Slowest relaxation of a stirred mixture of 4 species

N particles react by
2A ⇌ B + C, k = 1 forward, 1 back
2A ⇌ B + D, k = 4 forward, 2 back
A + C ⇌ A + D, k = 4 forward, 2 back
A + D ⇌ 2B, k = 1 forward, 2 back
B + D ⇌ 2C, k = 1 forward, 2 back
B + D ⇌ C + D, k = 2 forward, 2 back
at rates k·nn′/N, or k·n(n − 1)/N for like reactants. Bound the master equation's least nonzero decay rate Δ, over all compositions, as N → ∞.

All bounds are rounded outwards (lower ones down, upper ones up). The percentage width comes from the printed bounds.

Write dp/dt = −Hp/N. Detailed balance holds at A:B:C:D = 1:1:1:2, so H is similar to a sum of positive terms hᵢⱼ, one for each pair of particles. Two particles: H = [[10,−1,−2,0,0], [−2,1,0,0,0], [−8,0,5,−4,−2], [0,0,−1,4,0], [0,0,−2,0,2]] on AA,BC,BD,CC,CD; H = [[4,−2,0], [−4,3,−4], [0,−1,4]] on AC,AD,BB; and H = 0 on any other pair. So a pair term has norm at most 12.558.

Upper bounds. The fractions obey a′ = −10a² − ad + 2b² + 2bc + 4bd, b′ = 5a² + 2ad − 4b² − bc − 5bd + 2c² + 2cd, c′ = a² − 4ac + 2ad − bc + 4bd − 4c² − 2cd, d′ = 4a² + 4ac − 3ad + 2b² − 3bd + 2c². Near an equilibrium, linear observables are eigenfunctions up to an error of order 1/√N, so each nonzero eigenvalue x of the linearized dynamics is at least Δ. Among the species present, its matrix is minus the Jacobian. For absent species it is instead minus the rate matrix of one such particle in that background, which counts as lost when a reaction leaves two of them. For example, by composition A:B:C:D,
0:0:0:1 has [[3,0,0,0], [0,5,−2,0], [0,−2,2,0], [0,0,0,0]], x(x − 1)(x − 3)(x − 6) = 0, so Δ ≤ 1.
1:1:1:2 has [[22,−14,−2,−3], [−14,19,−7,1], [−2,−7,17,−4], [−6,2,−8,6]]/5, x(25x³ − 320x² + 1162x − 1114) = 0, so Δ ≤ 1.519.

Lower bounds. H² sums products of pair terms that coincide (≥ 0), share one particle (T) or are disjoint (R ≥ 0). If T + tR ≥ κH for n particles and some fixed t, averaging over the n-subsets of N particles gives T + tR(n − 3)/(N − 3) ≥ κH(N − 2)/(n − 2). For large N the left side is at most H², so Δ ≥ κ/(n − 2).

Lower bounds on Δ as n grows. Knabe's version uses only the n-particle gap ε and the pair term's norm, and the other columns are κ/(n − 2):
n | largest matrix | gap ε of H ≥ | Knabe (ε − 12.558)/(n − 2) | t = 0 | t = 1 | t = 100 | seconds
3 | 19 | 0.3695 | none | fails (≈ −4.2) | fails (≈ −4.2) | fails (≈ −4.2) | 0.02
4 | 34 | 1.325 | none | fails (≈ −2.4) | fails (≈ −2.0) | fails (≈ −0.83) | 0.02
5 | 55 | 2.388 | none | fails (≈ −1.6) | fails (≈ −1.0) | 0.470 | 0.03
7 | 119 | 4.422 | none | fails (≈ −0.79) | fails (≈ −0.26) | 0.851 | 0.05
10 | 285 | 7.382 | none | fails (≈ −0.37) | 0.210 | 0.976 | 0.3

So 0.976 ≤ Δ ≤ 1, a width of 2.4% of the upper bound. A worst state (uncertified) at n = 10, t = 100 has mean composition <1:2:8:90%, against 0:0:0:100% for the best equilibrium above.